The best shape of cluster for the spinless t–V model on the body-centred cubic lattice at n = 1/2

Spinless fermions move on an infinite three-dimensional lattice. The bond vectors, in the lattice basis, are (1,0,0), (0,1,0), (0,0,1), (1,1,1). Each site has eight bonds.

  H = Σ_bonds [−t T_ij + V q_i q_j],

with T_ij = c†_i c_j + h.c. and q_i = n_i − ½. Here t = 1 and V = 1. There are n = 1/2 fermions per site, and e is the ground-state energy per site.

Which of these clusters of six sites gives the highest lower bound on e? Sites are named by position, so 100 is the site at (1,0,0).
  (a) 000 001 010 012 112 121
  (b) 000 011 101 110 111 222
  (c) 000 001 010 011 101 110
  (d) 000 001 010 112 121 122
  (e) 000 001 011 012 101 112
  (f) 000 001 010 101 111 112
  (g) 000 001 010 101 110 111
  (h) 000 001 010 011 101 111
  (i) 000 001 011 101 111 112

Bounds are rounded outwards (lower ones down, upper ones up), and a tiny safety margin can shift even round values. Gaps come from the printed numbers.

Averaging a ground state over the lattice's symmetries keeps its energy and gives equivalent terms equal means. So if a cluster operator h has the same total coefficient, for each type of term, as one cell of H, then e = ⟨h⟩, which is at least the lowest level λ of h over all sectors of particle number. Particle–hole symmetry makes a chemical potential unnecessary. A cluster's means refer to the lowest state of h, or to a mixture if there are several. A cell has four bonds, so with the sites numbered as listed, equal weights are:
cluster | bonds | shape | weight of a bond | of a site
(a) | 12 13 25 36 45 | path | 4/5 | 1/6
(b) | 15 25 35 45 56 | star | 4/5 | 1/6
(c) | 12 13 24 25 34 36 | 4-ring, two dangling sites | 2/3 | 1/6
(d) | 12 13 24 35 46 56 | 6-ring | 2/3 | 1/6
(e) | 12 23 25 26 34 46 | 4-ring, two dangling sites | 2/3 | 1/6
(f) | 12 13 15 24 26 45 56 | three 4-rings, one dangling site | 4/7 | 1/6
(g) | 12 13 16 24 35 46 56 | two 4-rings | 4/7 | 1/6
(h) | 12 13 16 24 25 34 46 56 | five 4-rings | 1/2 | 1/6
(i) | 12 15 23 24 26 35 45 56 | six 4-rings | 1/2 | 1/6

Upper bounds come from trial states. Uncorrelated sites, filled at random, have energy 0. A Hartree–Fock state in a doubled cell (densities that differ by up to 0.82 on equivalent sites) gives e ≤ −1.4403. Separate rods holding 2/3 of the bonds, in matrix-product states of bond dimension 50, give e ≤ −0.9105. A gap is the distance from a lower bound to −1.4403, relative to the energy 1.4403 gained over the uncorrelated sites.

N lists the particle numbers in one optimal mixture, with uncertified probabilities.
cluster | equal weights | optimized weights | gap | N | seconds
(a) | −3.3567 | −3.1574 | 119% | 3 | <0.1
(b) | −2.1596 | −2.1596 | 50% | 1 (0.50), 5 (0.50) | <0.1
(c) | −2.5617 | −2.4185 | 68% | 2 (0.414), 3 (0.171), 4 (0.415) | <0.1
(d) | −3.1574 | −3.1574 | 119% | 3 | <0.1
(e) | −2.5022 | −2.3430 | 63% | 2 (0.50), 4 (0.50) | <0.1
(f) | −2.3701 | −2.1586 | 50% | 2 (0.05), 3 (0.90), 4 (0.05) | 0.1
(g) | −2.6230 | −2.4073 | 67% | 3 | <0.1
(h) | −2.1902 | −2.1143 | 47% | 3 | <0.1
(i) | −2.0001 | −2.0001 | 39% | 2 (0.50), 4 (0.50) | <0.1

Cluster (i) is best either way. Reweighting helps (g) most, by 0.2157.

The weights of (h) round to
  h = −2.49(T_12 + T_16 + T_24 + T_46)/4 − 1.51(T_13 + T_25 + T_34 + T_56)/4 + 2.98(q_1 q_2 + q_1 q_6 + q_2 q_4 + q_4 q_6)/4 + 1.02(q_1 q_3 + q_2 q_5 + q_3 q_4 + q_5 q_6)/4.
With 0, 1, 2, … fermions the lowest levels are about 1.00, −1.26, −1.83, −2.114, −1.83, −1.26, 1.00. The proved minimum gives e ≥ −2.1143.

For (i) the weights round to
  h = −4(T_12 + T_15 + T_23 + T_24 + T_26 + T_35 + T_45 + T_56)/8 + 4(q_1 q_2 + q_1 q_5 + q_2 q_3 + q_2 q_4 + q_2 q_6 + q_3 q_5 + q_4 q_5 + q_5 q_6)/8.
The levels are about 1.00, −1.19, −2.000, −1.69, −2.000, −1.19, 1.00. The proved minimum gives e ≥ −2.0001.

The gap 0.5598 of (i) splits among the terms of H by the difference of their uncertified means:
term | coefficient per site | mean in the bound | in the best trial state | part of the gap
T_ij | −4 | 0.333 | 0.183 | 0.600
q_i q_j | 4 | −0.167 | −0.177 | −0.040

Two shapes can share H, each adding its own λ. Pairing (i) with (a), (b), (c), (d), (e), (f), (g) or (h) gains nothing at this precision.

Result: −2.0001 ≤ e ≤ −1.4403, a gap of 39%. The lower bound comes from cluster (i), as worked above.

With V set to zero, the optimized bounds become (a) −2.6667, (b) −1.7889, (c) −2.0001, (d) −2.6667, (e) −2.0001, (f) −1.6330, (g) −2.0001, (h) −1.6330 and (i) −1.4143, so the lead is unchanged.